A strict-correlation bound on the ground state of three electrons hopping on 5 sites of a kagome lattice

A finite lattice model has three spin-½ electrons, at most two per site. Along two unit vectors at 60°, the sites are A (1,0), B (2,0), C (3,0), D (0,1), E (2,1):

   A B C
  D   E

The gate-screened pair energy 100(1/r − 1/√(r² + 4)) is rounded to w = 55, 20, 15, 8 at squared distances r² = 1, 3, 4, 7. A pair on one site has w = 110. An attraction −w to E (−110 on the site itself) gives the rounded site energies v = A −20, B −55, C −55, D −15, E −110. With n_i counting the particles on site i, the Hamiltonian is Ĥ = T + Σ v_i n_i + W, where W is the total repulsion and T hops with amplitude −t = −3 along the bonds AB, AD, BC, BE, CE. E₀ is its lowest eigenvalue.

Bounds are rounded outwards (lower ones down, upper ones up). Gaps come from the printed numbers.

The pair energies are
    A   B   C   D   E
A 110  55  15  55  20
B     110  55  20  55
C         110   8  55
D             110  15
E                 110

Upper bounds. Without hopping, the best configuration (list of occupied sites) is CDE, with repulsion 8 + 55 + 15 = 78 and site energy −180, so E₀ ≤ −102. A trial vector from diagonalizing 50 states of least |S_z| gives E₀ ≤ −106.76, with ⟨n⟩ = A 0.11, B 0.08, C 0.72, D 0.89, E 1.20. Gaps are relative to the 4.76 that hopping gains.

Lower bounds. For any potential u, Ĥ = (T + Σ (v_i + u_i) n_i) + (W − Σ u_i n_i). The first part describes free fermions, and is at least the sum of its lowest filled levels, which are rounded down here. The second is classical, and is at least its minimum over the 30 configurations.
1. Take u = 0. The filled levels sum to −2·110.35 − 57.78 = −278.48. The classical minimum is 78, at ACD (tied with CDE). So E₀ ≥ −200.48 (gap 1969%).
2. Take u = −v, which leaves bare hopping. The filled levels sum to −2·6.65 − 3.00 = −16.30. The classical minimum is 78 − 180 = −102, at CDE. So E₀ ≥ −118.30 (gap 242%).
3. Take the mean field of the trial occupations, Σ_{j≠i} w_ij ⟨n_j⟩ + 55⟨n_i⟩, rounded and shifted: u = (14, 54, 39, 0, 46). The filled levels sum to −2·64.35 − 16.41 = −145.11. The classical minimum is 83 − 93 = −10, at BCD (tied with BDE). So E₀ ≥ −155.11 (gap 1016%).
4. Maximize over u, which is Kohn–Sham theory with the strictly correlated functional, and round: u = (12, 50, 38, 0, 92). The filled levels sum to −2·21.67 − 16.19 = −59.53. The classical minimum is 90 − 142 = −52, at ACE (tied with BDE and CDE). So E₀ ≥ −111.53 (gap 100%).

Before u is rounded, mixtures of the free ground states and of the classical minima share one density, A 0.14, B 0.14, C 0.86, D 0.86, E 1.00 (uncertified). The determinant of the filled levels is itself a trial state, with energy at most −88.7, which is worse than not hopping at all. The gap of 4.77 has two sources: the trial vector lies 2.79 above step 4's sum of levels and 1.98 above its classical minimum. Eight of the vector's likeliest configurations are
configuration | repulsion W | Σu | W − Σu above its minimum | probability
CDE | 8 + 55 + 15 = 78 | 130 | 0 | 0.630
DEE | 15 + 15 + 110 = 140 | 184 | 8 | 0.181
ACE | 15 + 20 + 55 = 90 | 142 | 0 | 0.081
BDE | 20 + 55 + 15 = 90 | 142 | 0 | 0.075
AEE | 20 + 20 + 110 = 150 | 196 | 6 | 0.026
BCD | 55 + 20 + 8 = 83 | 88 | 47 | 0.0028
ABE | 55 + 20 + 55 = 130 | 154 | 28 | 0.0022
CCD | 110 + 8 + 8 = 126 | 76 | 102 | 0.0011

Changing the hopping, with u optimized anew and each gap relative to that hopping's gain:
t | E₀ ≥, with u = 0 | E₀ ≥, best u | E₀ ≤ | gap
1 | −198.1 | −104.45 | −102.58 | 322%
3 | −200.5 | −111.53 | −106.76 | 100%
10 | −212.4 | −144.67 | −131.51 | 45%
30 | −275.4 | −247.34 | −221.78 | 21%
100 | −631.2 | −612.57 | −584.80 | 5.8%